Beyond T2 with three-electron density matrices: dimethyl disulfide (CH₃SSCH₃) with C–S at 3.1 Å, (6e, 6o)

The model geometry is C2, with these bond lengths in Å: C1–S1, C2–S2 1.83; S1–S2 2.03; C1–H1, C2–H4 1.08; C1–H2, C2–H6 1.09; C1–H3, C2–H5 1.08. Angles: S2–S1–C1 102°, H1–C1–S1 109°, H2–C1–S1 110°, H3–C1–S1 106°. Dihedrals: C2–S2–S1–C1 90°, S2–S1–C1–H1 56°, H2–C1–S1–S2 −65°, H3–C1–S1–S2 175°. From there C1–S1 and C2–S2 are set to 3.1 Å, the pieces moving rigidly. H is the Coulomb Hamiltonian of 6 electrons in the 6 natural orbitals of a ¹A CASSCF/6-31G solution, with 22 inner orbitals (11 a, 11 b) kept full. This finite model is defined by its integrals in double precision, and its lower bounds say nothing about the continuum.

Orbitals (C2 labels; main atomic weights):
1 (a): σ(S1–S2); S 3p 97%
2 (a), 3 (b): σ(C–S); S 3p 54%, C 2p 41%
4 (b), 5 (a): σ*(C–S); C 2p 47%, S 3p 46%
6 (b): σ*(S1–S2); S 3p 87%, S 3s 9%

The determinant Φ with occupations |222000⟩ lies at −873.8459 hartree. E is H's lowest singlet eigenvalue, in millihartree (mEh) from there, and −E will be called the correlation energy. How much of the gap that the two-electron conditions leave do the four three-electron conditions close, and which of them matter?

Energy bounds are rounded outwards (lower ones down, upper ones up). The gaps and percentages that follow come from the printed numbers, except the last sentence's shares, which are rounded to add up to 100%.

⟨H⟩ is linear in the one- and two-electron density matrices (the moments), so its minimum under conditions that every state obeys is a lower bound, here certified in interval arithmetic. The minimizing moments are called the optimum. With annihilators a, occupations n = a†a and their total N, ⟨B†B⟩ ≥ 0 for any linear combination B of monomials aa (D), a†a† (Q) or a†a (G). For aaa (T1) or a†aa (T2), the three-electron terms cancel in ⟨B†B + BB†⟩ ≥ 0. The moments are spin-invariant, and obey the sum rules ⟨X(N − 6)⟩ = ⟨XS_z⟩ = 0 for X = 1 or a†a.

Full CI (92 ¹A functions) gives a state Ψ with the leading weights |222000⟩ 0.544, |211110⟩ 0.182, |220200⟩ 0.065, |202020⟩ 0.065, |200220⟩ 0.061, |220020⟩ 0.029. With such a weight, Φ may lie well above the Hartree–Fock determinant, which would make relative gaps look smaller. Ψ proves E ≤ −205.5306 and is numerically exact, so a lower bound's gap to that is its own slack. With two-electron moments alone:
conditions | E ≥ | gap | gap over −E | seconds
DQG | −209.39 | 3.8594 | 1.9% | 0.08
DQG+T1 | −206.361 | 0.8304 | 0.40% | 0.2
DQG+T1+T2 | −205.6420 | 0.1114 | 0.054% | 0.6

T1 and T2 each ask only that a sum of two squares be positive. With three-electron moments as further unknowns, each square can be held positive alone: ⟨B†B⟩ ≥ 0 for B of type aaa (D3) and a†a†a† (Q3), which add up to T1, and a†aa (E3) and a†a†a (F3), which add up to T2. The sum rules, now also with X = a†a†aa, tie the 20 electron triples to the 15 pairs. The unknowns grow from 201 to 1,571, and the new conditions are matrices of these sizes, by spatial symmetry.
operators | a | b
D3, Q3, spin 1/2 | 35 | 35
D3, Q3, spin 3/2 | 10 | 10
E3, F3, spin 1/2 | 108 | 108
E3, F3, spin 3/2 | 45 | 45

Each line below adds some of them to DQG+T1+T2. An eigenvalue is the least value of a condition's mean square over B with coefficients of norm 1, and the last column has those below −10⁻⁵ of the conditions left out, at the optimum found. That optimum is uncertified. Its three-electron moments do not enter ⟨H⟩ and need not be unique, so one violated inequality can sometimes be mended at no cost, even where the whole condition cannot.
added | E ≥ | gap over −E | share of the DQG+T1+T2 gap closed | seconds | eigenvalues
D3 and Q3 | −205.6348 | 0.051% | 6.5% | 3.5 | E3 −0.0097, F3 −0.011
E3 | −205.5440 | 0.0065% | 88% | 4.2 | Q3 −0.0010, F3 −0.0011
F3 | −205.5487 | 0.0088% | 84% | 4.5 | D3 −0.0014, Q3 −0.00001, E3 −0.0015
E3 and F3 | −205.5371 | 0.0032% | 94% | 5.5 | –
all four | −205.5368 | 0.0030% | 94% | 6.0 | –

With D3 and Q3, the optimum violates F3, for example on orbitals 1 [σ(S1–S2)], 2, 3 [σ(C–S)], 4, 5 [σ*(C–S)] and 6 [σ*(S1–S2)]. Take B₁ = a†₅↑a†₆↑a₁↓, B₂ = a†₂↑a†₃↑a₅↓, B₃ = a†₃↑a†₄↑a₃↓ and B₄ = a†₁↑a†₅↑a₆↓.
rounded mean of | Ψ | optimum
B₁†B₁ = n₁↓(1−n₅↑)(1−n₆↑) = n₁↓ − n₁↓n₅↑ − n₁↓n₆↑ + n₁↓n₅↑n₆↑ | 0.7297 | 0.7296
B₂†B₂ = (1−n₂↑)(1−n₃↑)n₅↓ | 0.0625 | 0.0616
B₃†B₃ = (1−n₃↑)n₃↓(1−n₄↑) | 0.0517 | 0.0512
B₄†B₄ = (1−n₁↑)(1−n₅↑)n₆↓ | 0.0162 | 0.0166
B₁†B₂ = a†₁↓a₆↑a₅↑a†₂↑a†₃↑a₅↓ = −a†₁↓a†₂↑a†₃↑a₆↑a₅↓a₅↑ | −0.0018 | −0.0054
B₁†B₃ = a†₁↓a₆↑a₅↑a†₃↑a†₄↑a₃↓ = a†₁↓a†₃↑a†₄↑a₆↑a₅↑a₃↓ | 0.0005 | −0.0006
B₁†B₄ = (1−n₅↑)a†₁↑a†₁↓a₆↓a₆↑ | −0.1075 | −0.1078
B₂†B₃ = (1−n₃↑)a†₄↑a†₅↓a₃↓a₂↑ | −0.0565 | −0.0563
B₂†B₄ = a†₅↓a₃↑a₂↑a†₁↑a†₅↑a₆↓ = a†₁↑a†₅↑a†₅↓a₆↓a₃↑a₂↑ | −0.0003 | −0.0033
B₃†B₄ = a†₃↓a₄↑a₃↑a†₁↑a†₅↑a₆↓ = −a†₁↑a†₃↓a†₅↑a₆↓a₄↑a₃↑ | 0.0005 | −0.0003
For B = B₁ + 4B₂ + 4B₃ + 5B₄, the last column gives ⟨B†B⟩ = 0.7296 + 16×0.0616 + 16×0.0512 + 25×0.0166 − 8×0.0054 − 8×0.0006 − 10×0.1078 − 32×0.0563 − 40×0.0033 − 40×0.0003 = −0.1222, against 0.0765 in Ψ. T2 lets this pass, because the optimum's ⟨BB†⟩ is about 10, which makes up for it. Imposing this 4×4 block alone gains next to nothing.

With E3, the optimum violates F3, for example on orbitals 2, 3 [σ(C–S)], 4, 5 [σ*(C–S)] and 6 [σ*(S1–S2)]. Take B₁ = a†₄↓a†₅↑a₆↓, B₂ = a†₄↑a†₅↓a₆↓, B₃ = a†₂↑a†₃↓a₆↓ and B₄ = a†₂↓a†₃↑a₆↓.
rounded mean of | Ψ | optimum
B₁†B₁ = (1−n₄↓)(1−n₅↑)n₆↓ = n₆↓ − n₄↓n₆↓ − n₅↑n₆↓ + n₄↓n₅↑n₆↓ | 0.01440 | 0.01415
B₂†B₂ = (1−n₄↑)(1−n₅↓)n₆↓ | 0.01438 | 0.01413
B₃†B₃ = (1−n₂↑)(1−n₃↓)n₆↓ | 0.00369 | 0.00320
B₄†B₄ = (1−n₂↓)(1−n₃↑)n₆↓ | 0.00368 | 0.00320
B₁†B₂ = n₆↓a†₄↑a†₅↓a₅↑a₄↓ | −0.00203 | −0.00196
B₁†B₃ = n₆↓a†₂↑a†₃↓a₅↑a₄↓ | 0.00459 | 0.00420
B₁†B₄ = n₆↓a†₂↓a†₃↑a₅↑a₄↓ | −0.00508 | −0.00497
B₂†B₃ = n₆↓a†₂↑a†₃↓a₅↓a₄↑ | −0.00507 | −0.00496
B₂†B₄ = n₆↓a†₂↓a†₃↑a₅↓a₄↑ | 0.00458 | 0.00419
B₃†B₄ = n₆↓a†₂↓a†₃↑a₃↓a₂↑ | −0.00203 | −0.00172
For B = B₁ − B₂ − 2B₃ + 2B₄, the last column gives ⟨B†B⟩ = 0.01415 + 0.01413 + 4×0.00320 + 4×0.00320 + 2×0.00196 − 4×0.00420 − 4×0.00497 − 4×0.00496 − 4×0.00419 + 8×0.00172 = −0.00172, against 0.00128 in Ψ. T2 lets this pass, because the optimum's ⟨BB†⟩ is about 2.9, which makes up for it. Imposing this 4×4 block alone gains next to nothing.

The optima can be compared with Ψ. In this selection, n with no arrow counts both spins, and S is an orbital's spin.
rounded mean of | Ψ | all four | DQG+T1+T2 | DQG
n₁ | 1.954 | 1.954 | 1.953 | 1.947
n₂ | 1.495 | 1.495 | 1.496 | 1.494
n₃ | 1.493 | 1.493 | 1.494 | 1.494
n₄ | 0.506 | 0.506 | 0.506 | 0.507
n₅ | 0.505 | 0.505 | 0.505 | 0.505
n₆ | 0.046 | 0.046 | 0.047 | 0.053
a†₄↑a†₄↓a₃↓a₃↑ | −0.257 | −0.257 | −0.257 | −0.321
a†₅↑a†₅↓a₂↓a₂↑ | −0.256 | −0.256 | −0.256 | −0.321
a†₅↑a†₅↓a₃↓a₃↑ | −0.173 | −0.173 | −0.172 | −0.109
S₂·S₃ | −0.138 | −0.138 | −0.138 | −0.127
S₂·S₄ | −0.015 | −0.015 | −0.014 | −0.023

So −205.5368 ≤ E ≤ −205.5306. The three-electron conditions divide the gap by about 0.1114/0.0062 = 18, for 10 times the run time. What is left is the sum of the certificate's squares in Ψ. In the one found, before rounding, E3 holds 50%, F3 holds 42%, Q3 holds 5% and D3 holds 3%.